The monomer–dimer gas on the stacked trellis lattice with two types of bond

The infinite stacked trellis lattice has sites A and B in each cell (r₁,r₂,r₃). With a bare letter meaning cell 0, the bonds of type 1 are the translates of A–A(1,0,0), A–A(0,0,1), A–B, A–B(−1,0,0), B–B(1,0,0) and B–B(0,0,1); those of type 2 are the translates of A–B(0,−1,0). Dimers cover bonds, no two sharing a site, with activity z on type 1 and 2z on type 2, where z = 1/4. Bound the pressure p = lim (ln Z)/N per site.

Bounds are rounded outwards (lower ones down, upper ones up). Gaps and percentages come from the printed numbers.

By Heilmann–Lieb the matching polynomial's roots are real, with squares x ≤ 4×7 = 28, as a path continues along bonds of total weight at most 7. So p is the mean of g(x) = ½ ln(1 + (1/4)x), whose derivatives alternate in sign. By Godsil, ⟨xᵏ⟩ counts closed walks of length 2k on the tree of self-avoiding paths, each outward step weighted by its activity over z.

From any site, the paths of 1, 2, … steps weigh 8, 54, 360, 2344, 15230, and the closed walks of 2, 4, … steps 8, 8² + 6×7 + 2×6 = 118, 8³ + 2×8×54 + 6×7² + 2×6² + 360 = 2102, then 41114 and 850488.
With two rings of 3 bonds per cell, of total weight 2, the mean first departs from that on the tree of all non-reversing paths at k = 3: 2108 − 6×2/2 = 2102.

For k = 0, 1, …, the moments mₖ = ⟨xᵏ⟩ begin 1, 8, 118, 2102, 41114, 850488, 18262210, 402725954. The means of (28 − x)xᵏ begin 20, 106, 1202, 17742, 300704, 5551454.

A Gauss, Radau or Lobatto rule replaces the spectrum by a few weighted nodes with the same moments up to order K, fixing none, one or both ends of x's range as nodes. The others are the roots of a polynomial that is orthogonal under the weight which vanishes at those ends. The rule integrates a Hermite interpolant of g, whose remainder has one sign, so rules with a node at 0 give lower bounds and the others upper bounds.
K = 1: Lobatto gives (5/7) g(0) + (2/7) g(28), so p ≥ 0.297.
   Gauss gives g(8), so p ≤ 0.550.
K = 2: Radau gives (27/59) g(0) + (32/59) g(59/4), so p ≥ 0.418.
   Radau gives (200/227) g(53/10) + (27/227) g(28) ≈ 0.372 + 0.124, so p ≤ 0.496.
K = 3: Lobatto gives 0.3804 g(0) + 0.5611 g(601/53) + 0.05849 g(28) ≈ 0 + 0.3771 + 0.0608, so p ≥ 0.437.
   Gauss, from the roots of 9x² − 193x + 482, gives 0.6737 g(2.886) + 0.3263 g(18.56) ≈ 0.1830 + 0.2822, so p ≤ 0.466.
K = 4: Radau, from the roots of 723x² − 20219x + 108262, gives 0.2940 g(0) + 0.49140 g(7.2169) + 0.2146 g(20.75) ≈ 0 + 0.2533 + 0.1956, so p ≥ 0.448.
   Radau, from the roots of 3201x² − 56857x + 108962, gives 0.5946 g(2.185) + 0.3744 g(15.58) + 0.03100 g(28) ≈ 0.1296 + 0.2973 + 0.0322, so p ≤ 0.460.
K = 5: Lobatto, from the roots of 108962x² − 2637185x + 11666911, gives 0.2595 g(0) + 0.46002 g(5.8268) + 0.26330 g(18.376) + 0.01718 g(28) ≈ 0 + 0.20674 + 0.22666 + 0.01786, so p ≥ 0.4512.
   Gauss, from the roots of 31824x³ − 1098831x² + 9244199x − 11185582, gives 0.4876 g(1.449) + 0.3623 g(10.97) + 0.1501 g(22.11) ≈ 0.0754 + 0.2391 + 0.1408, so p ≤ 0.4553.

Gaps are relative to the last row's midpoint, p ≈ 0.454, and K = 9 is skipped.
K | p ≥ | p ≤ | gap/p
6 | 0.4527 | 0.4544 | 0.37%
7 | 0.45314 | 0.45380 | 0.15%
8 | 0.45338 | 0.45366 | 0.062%
10 | 0.453485 | 0.453534 | 0.011%
These rules and 10 exact moments took 2 s. The Mayer series begins 1 − 59/32 + 1051/192 − 20557/1024 ≈ −15.44, with growing terms. At K = 8, knowing only x ≤ 56 gives p ≤ 0.45374, and having no ceiling p ≤ 0.45380, which multiply the gap by 1.3 and 1.5.

The covered share of the sites is ρ = ⟨zx/(1 + zx)⟩. Its derivatives in x alternate too, and the rules without the top node are Padé approximants. These are the first few.
ρ ≤ 8z/(1 + 8z) ≤ 0.6667
ρ ≥ 32z/(4 + 59z) ≥ 0.4266
ρ ≤ (72z + 482z²)/(9 + 193z + 482z²) ≤ 0.5508
ρ ≥ (5784z + 76438z²)/(723 + 20219z + 108262z²) ≥ 0.4961
ρ ≤ (254592z + 5035416z² + 11185582z³)/(31824 + 1098831z + 9244199z² + 11185582z³) ≤ 0.5223
K = 10 gives 0.51397 ≤ ρ ≤ 0.51438. The Bethe approximation, which ignores rings, gives p ≈ 0.45364, and that lies 0.023% of p above the upper bound.